Ten impenetrable particles of unequal masses

Point particles of masses 1, 2, 1, 1, 6, 4, 2, 6, 4 and 2 keep that order in a hard box of length 1. H = −Σ(1/mᵢ)∂ᵢ², and ψ vanishes at every contact, so this is a billiard in a 10-simplex. Bound its ground energy E, in units of π².

Bounds are rounded outwards (lower ones down, upper ones up). Percentages come from the printed bounds.

Equal masses m are free fermions with E = 385/m, and adding mass lowers E, so 385/6 ≤ E ≤ 385.

Let s₀, …, s₁₀ be the gaps. Their product φ is positive, and its local energy Hφ/φ, whose minimum is a lower bound (Barta), is 2/(s₀s₁) + 1/(s₁s₂) + 2/(s₂s₃) + 2/(s₃s₄) + 1/(3s₄s₅) + 1/(2s₅s₆) + 1/(s₆s₇) + 1/(3s₇s₈) + 1/(2s₈s₉) + 1/(s₉s₁₀). Apply AM–GM with the weights (8, 3, 6, 7, 2, 4, 5, 3, 3, 6)/47. The resulting monomial is least at s = (8, 11, 9, 13, 9, 6, 9, 8, 6, 9, 6)/94, so π²E ≥ 8×47³/(6²⁷·7⁷·8²⁴·9³⁶·10⁵·11¹¹·12¹¹·13¹³·16⁴·18³)^(1/47), or E ≥ 116.6.

Dropping the kinetic energy of every (k + 1)-th particle turns it into a wall that may stand anywhere. A block between walls costs e/length², and by Hölder the blocks together cost at least (Σ∛e)³. Unequal blocks are triangles and tetrahedra, certified by finite elements. Their e and all cube roots are rounded down.

k | frozen particles | blocks' masses and e | cost
1 | 1, 3, 5, 7, 9 | (2) 1/2; (1) 1; (4) 1/4; (6) 1/6; (2) 1/2 | (0.793 + 1 + 0.629 + 0.550 + 0.793)³ ≥ 53.36
1 | 2, 4, 6, 8, 10 | (1) 1; (1) 1; (6) 1/6; (2) 1/2; (4) 1/4 | (1 + 1 + 0.550 + 0.793 + 0.629)³ ≥ 62.66
2 | 1, 4, 7, 10 | (2, 1) 3.643; (6, 4) 1.031; (6, 4) 1.031 | (1.538 + 1.010 + 1.010)³ ≥ 45.04
2 | 2, 5, 8 | (1) 1; (1, 1) 5; (4, 2) 1.821; (4, 2) 1.821 | (1 + 1.709 + 1.221 + 1.221)³ ≥ 136.6
2 | 3, 6, 9 | (1, 2) 3.643; (1, 6) 2.475; (2, 6) 1.555; (2) 1/2 | (1.538 + 1.352 + 1.158 + 0.793)³ ≥ 113.4
3 | 1, 5, 9 | (2, 1, 1) 11.25; (4, 2, 6) 3.962; (2) 1/2 | (2.240 + 1.582 + 0.793)³ ≥ 98.29
3 | 2, 6, 10 | (1) 1; (1, 1, 6) 8.718; (2, 6, 4) 4.173 | (1 + 2.058 + 1.609)³ ≥ 101.6
3 | 3, 7 | (1, 2) 3.643; (1, 6, 4) 5.857; (6, 4, 2) 4.058 | (1.538 + 1.802 + 1.595)³ ≥ 120.1
3 | 4, 8 | (1, 2, 1) 11.72; (6, 4, 2) 4.058; (4, 2) 1.821 | (2.271 + 1.595 + 1.221)³ ≥ 131.6

Each particle moves in k of its k + 1 rows, so E ≥ 53.36 + 62.66 ≥ 116.0, E ≥ (45.04 + 136.6 + 113.4)/2 ≥ 147.5 and E ≥ (98.29 + 101.6 + 120.1 + 131.6)/3 ≥ 150.5. From above, try Πsᵃ, with a power a for each gap.

gap | adjacent Σ1/m | a | Σ(1/m)/(2a − 1) | mean s
s₀ | 1 | 3/2 | 1/2 | 4/44.5 = 0.090
s₁ | 1 + 1/2 = 3/2 | 7/4 | 3/5 | 4.5/44.5 = 0.101
s₂ | 1/2 + 1 = 3/2 | 7/4 | 3/5 | 4.5/44.5 = 0.101
s₃ | 1 + 1 = 2 | 2 | 2/3 | 5/44.5 = 0.112
s₄ | 1 + 1/6 = 7/6 | 7/4 | 7/15 | 4.5/44.5 = 0.101
s₅ | 1/6 + 1/4 = 5/12 | 5/4 | 5/18 | 3.5/44.5 = 0.079
s₆ | 1/4 + 1/2 = 3/4 | 3/2 | 3/8 | 4/44.5 = 0.090
s₇ | 1/2 + 1/6 = 2/3 | 5/4 | 4/9 | 3.5/44.5 = 0.079
s₈ | 1/6 + 1/4 = 5/12 | 5/4 | 5/18 | 3.5/44.5 = 0.079
s₉ | 1/4 + 1/2 = 3/4 | 3/2 | 3/8 | 4/44.5 = 0.090
s₁₀ | 1/2 | 5/4 | 1/3 | 3.5/44.5 = 0.079

With Σ(2a + 1) = 44.5 and the fourth column's sum, Dirichlet's integral gives π²E ≤ 43.5×42.5×(59/12)/4. A polynomial factor improves on it:

degree | terms | E ≤ | excess over 150.5 | time
0 | 1 | 230.3 | 53% | 7 ms
1 | 11 | 226.1 | 50% | 8 ms
2 | 66 | 209.7 | 39% | 20 ms
3 | 286 | 204.0 | 36% | 0.2 s

So 150.5 ≤ E ≤ 204.0, where the lower bound is that of k = 3. The last trial state has the mean gaps (0.094, 0.108, 0.109, 0.120, 0.101, 0.072, 0.085, 0.081, 0.071, 0.085, 0.074).